Lower bounds from spin-reflection positivity for a seven-site cluster with 10 bonds in the attractive Hubbard model

The seven sites have one orbital each, and the 10 bonds are 1–2–3–4–5, 1–5, 1–6, 1–7, 2–6, 3–6 and 3–7. The Hamiltonian is H = −t Σ hᵢⱼ + U Σ nᵢ↑nᵢ↓, where hᵢⱼ = Σσ (c†ᵢσ cⱼσ + h.c.) hops along a bond. Here t = 1 and U = −1, so energies are in units of t.

E(N) is the lowest energy of this finite lattice model with N electrons. We certify E(4) and its even neighbours.

Bounds are rounded outwards (lower ones down, upper ones up), unless marked ≈. Differences and percentages come from the printed numbers.

Every multiplet of 4 electrons has a state with two of each spin. Its amplitudes form a 21×21 matrix W, indexed by the up and down occupations a and b. H acts as L(W) = TW + WT + D∘W, where T is the one-body operator for two spinless fermions, ∘ multiplies entries and D(a, b) = −a·b. So D is minus a Gram matrix.

Replacing a Hermitian W by |W| can't raise that term and changes no other, so some lowest state has W₀ ⪰ 0 (Lieb). If W ≻ 0 and L(W) ⪰ eW, then E(4) tr(W₀W) = tr(W₀L(W)) ≥ e tr(W₀W). This matrix form of Barta's bound needs only 21×21 factorizations for 441 amplitudes. The one-electron levels are −3.069, −1, −0.618, −0.278, 1, 1.618 and 2.346. W = 1 has L(W) = 2T − 2, so the lowest two give e ≈ 2×(−4.069) − 2 = −10.138. The best determinant found gives −8.81919 and a converged Lanczos vector −8.91303. Errors below are measured from the latter, as shares of the correlation energy between the two, 0.09384.

The matrix exp(−βT) is a number-projected BCS state, and multiplying its entries by exp(−gD), a Gutzwiller factor, keeps it positive. With tr W² = 1 and δ = 10⁻⁷ added to the diagonal, the largest e and the Rayleigh quotient bracket E(4) (a dash is below −100):

β | g = 0 | g = 0.05 | g = 0.1 | g = 0.2 | g = 0.3
0.3 | [−9.40, −6.7] | [−9.42, −6.5] | [−9.44, −6.4] | [−9.48, −6.1] | [−9.52, −5.8]
0.5 | [−9.19, −7.96] | [−9.21, −7.8] | [−9.23, −7.7] | [−9.27, −7.5] | [−9.32, −7.2]
0.7 | [−10.1, −8.42] | [−9.09, −8.37] | [−9.11, −8.32] | [−9.16, −8.17] | [−9.20, −7.98]
1.5 | [–, −8.71] | [−25, −8.73] | [−11.3, −8.74] | [−9.003, −8.72] | [−9.05, −8.65]
3 | [–, −8.815] | [−35, −8.847] | [−15.6, −8.868] | [−11.8, −8.872] | [−12.1, −8.823]
10 | [–, −8.817] | [–, −8.852] | [–, −8.876] | [–, −8.889] | [–, −8.853]

The best lower bound here, at β = 1.5 and g = 0.2, errs by 96%, and the best upper bound, at β = 10 and g = 0.2, by 26%. The latter state's own lower bound is worse than that of W = 1. Lanczos vectors grown from W = 1 needn't be positive, so δ is tuned for their lower bounds.

steps | least eigenvalue of W | δ | E(4) ≥ | error | E(4) ≤ | error
4 | −0.02 | 0.1 | −9.15 | 253% | −8.491 | 450%
8 | −0.02 | 0.1 | −9.12 | 221% | −8.881 | 34%
12 | −3×10⁻⁴ | 0.03 | −8.970 | 61% | −8.91239 | 0.68%
16 | 4×10⁻⁴ | 0.003 | −8.9227 | 10% | −8.91302 | 0.011%

After 39 Lanczos steps, W's eigenvalues begin 0.979, 0.183, 0.047, 0.044 and 0.040. With δ = 10⁻⁷ it proves −8.91304 ≤ E(4) ≤ −8.91303, in <0.01 s. Other sectors go the same way.

N | size of W | free electrons | E(N) ≥ | E(N) ≤ | E(N) − E(N − 2)
2 | 7 | −6.138 | −6.3401 | −6.3400 | –
4 | 21 | −8.138 | −8.9131 | −8.9130 | [−2.5731, −2.5729]
6 | 35 | −9.374 | −10.9912 | −10.9911 | [−2.0782, −2.0780]
8 | 35 | −9.930 | −12.4288 | −12.4287 | [−1.4377, −1.4375]

So at N = 4 the next pair costs 0.4947 to 0.4951 more than the last, against 0.764 for free electrons.